Spin-polarized electrons in the n = 2 Landau level at ν = 1/7 with finite-thickness Coulomb repulsion: bounds in the thermodynamic limit

Spin-polarized electrons are restricted to the n = 2 Landau level of the infinite plane, at filling ν = 1/7. In units of the magnetic length ℓ and e²/ℓ, the potential's Fourier transform is 2πf(q)/q with f = (8 + (9/2) q + (3/4) q²)/[8(1 + (1/2) q)³], the level's form factor is F(q) exp(−q²/4) with F = 1 − q² + (1/8) q⁴, and a uniform background cancels the q = 0 term. Bound e, the least energy per particle of a translation-invariant state.

Bounds are rounded outwards (lower ones down, upper ones up). Gaps come from the printed numbers.

A full level has the exchange energy −X, with X = ½∫ f F² exp(−q²/2) dq ≈ 0.238631 (rounded up), and uniform Hartree–Fock has e₀ = −νX ≈ −0.03409. Fourier components b_G of the local filling add Σ b_G² U(G)/(2ν), where U is the direct minus the exchange potential. These periodic states (the crystals are triangular), averaged over translations, bound e from above. Each shows its first shells with |b_G| > 0.002, with U at the unrounded G, and r collects the other shells and the rounding.
Stripes of wave number 0.95, G ≈ 0.95, 1.90, 2.85: e₀ + (7/2)·[2·0.138²·(−0.386) + 2·0.124²·(−0.328) + 2·0.103²·(−0.309) + r] ≤ −0.163, with r ≈ −0.0055.
Electron crystal, G ≈ 1.02, 1.76, 2.04: e₀ + (7/2)·[6·0.110²·(−0.392) + 6·0.066²·(−0.328) + 6·0.051²·(−0.329) + r] ≤ −0.19060, with r ≈ −0.002551.
Two-electron bubbles, G ≈ 0.72, 1.25, 1.44: e₀ + (7/2)·[6·0.109²·(−0.257) + 6·0.059²·(−0.372) + 6·0.041²·(−0.347) + r] ≤ −0.158, with r ≈ −0.006.
Three-electron bubbles, G ≈ 0.59, 1.02, 1.18: e₀ + (7/2)·[6·0.109²·(−0.032) + 6·0.058²·(−0.392) + 6·0.039²·(−0.382) + r] ≤ −0.104, with r ≈ −0.0065.

The pair projector on relative angular momentum m has the Fourier transform 4π L_m(q²) exp(−q²/2), with Laguerre's L_m. A positive-definite interaction costs at least its Hartree energy less its self-energy, which for that projector is ν − (−1)^m per particle. Pairs with even m don't occur, so their energies can be changed freely, and the others can be lowered. So add any pair energies w_m with w_m ≤ 0 for odd m and P(q) = f F² + 2q Σ w_m L_m(q²) ≥ 0 for q ≥ 0. Then e ≥ −X − (6/7) Σ_even w_m + (8/7) Σ_odd w_m.
With w₀, …, w₆ = −0.0252, 0, −0.0112, −0.0093, −0.0169, −0.0058, 0, Σ w_m L_m(x) = −0.0684 + 0.1469 x − 0.1985 x²/2! + 0.1349 x³/3! − 0.0459 x⁴/4! + 0.0058 x⁵/5!, at x = q². An exact root count shows P ≥ 0, with local minima of 0.00010 at q ≈ 1.10, 0.00029 at q ≈ 2.25 and 0.10 at q ≈ 3.61. So e ≥ −0.238631 + (−6/7)·(−0.0533) + (8/7)·(−0.0151) ≥ −0.21021.
With w₀, …, w₈ = −0.0527, −0.0173, −0.0259, −0.0203, −0.0262, −0.0123, −0.0049, −0.0016, 0, Σ w_m L_m(x) = −0.1612 + 0.3369 x − 0.4741 x²/2! + 0.4021 x³/3! − 0.2172 x⁴/4! + 0.0753 x⁵/5! − 0.0161 x⁶/6! + 0.0016 x⁷/7!, at x = q². An exact root count shows P ≥ 0, with local minima of 0.00011 at q ≈ 1.06, 0.00011 at q ≈ 2.04, 0.0093 at q ≈ 3.15 and 1.6 at q ≈ 4.40. So e ≥ −0.238631 + (−6/7)·(−0.1097) + (8/7)·(−0.0515) ≥ −0.20346.

The table gives nearly the best such bound, with w_m to six places, as more m are used, so its rows are separate certificates that can beat the more coarsely rounded working above. It also describes the dual optimum (uncertified): the rings where P = 0, which carry all its structure factor, and its pairs per particle in each channel, which would be 2/7 without correlations.
m ≤ | e ≥ | gap | first rings, q | pairs, m = 1, 3, … | time
0 | −0.23864 | 31% | – | – | 20 ms
2 | −0.23864 | 31% | – | – | 60 ms
4 | −0.23864 | 31% | – | – | 0.1 s
6 | −0.21005 | 12% | 1.10, 2.25, 3.62 | 0.04, 0, 0 | 0.2 s
8 | −0.20333 | 8.1% | 1.06, 2.04, 3.13 | 0, 0, 0, 0 | 0.2 s
12 | −0.20086 | 6.6% | 1.02, 1.89, 2.78 | 0, 0, 0, 0 | 0.2 s
20 | −0.20078 | 6.5% | 1.02, 1.88, 2.72 | 0, 0, 0, 0 | 0.4 s
32 | −0.20054 | 6.4% | 1.02, 1.78, 2.11 | 0, 0, 0, 0 | 0.7 s
So −0.20054 ≤ e ≤ −0.19060, with the lower bound from the row m ≤ 32, whose own certificate isn't printed. Gaps are shares of e₀ − (−0.19060) = 0.15651, and include the trial state's error.

Other fillings, with m ≤ 20:
ν | e ≥ | e ≤ | best state tried
1/6 | −0.20557 | −0.19282 | electron crystal
1/4 | −0.21381 | −0.19756 | two-electron bubbles
1/3 | −0.22026 | −0.20322 | two-electron bubbles
2/5 | −0.22456 | −0.20561 | three-electron bubbles
1/2 | −0.22771 | −0.20944 | three-electron bubbles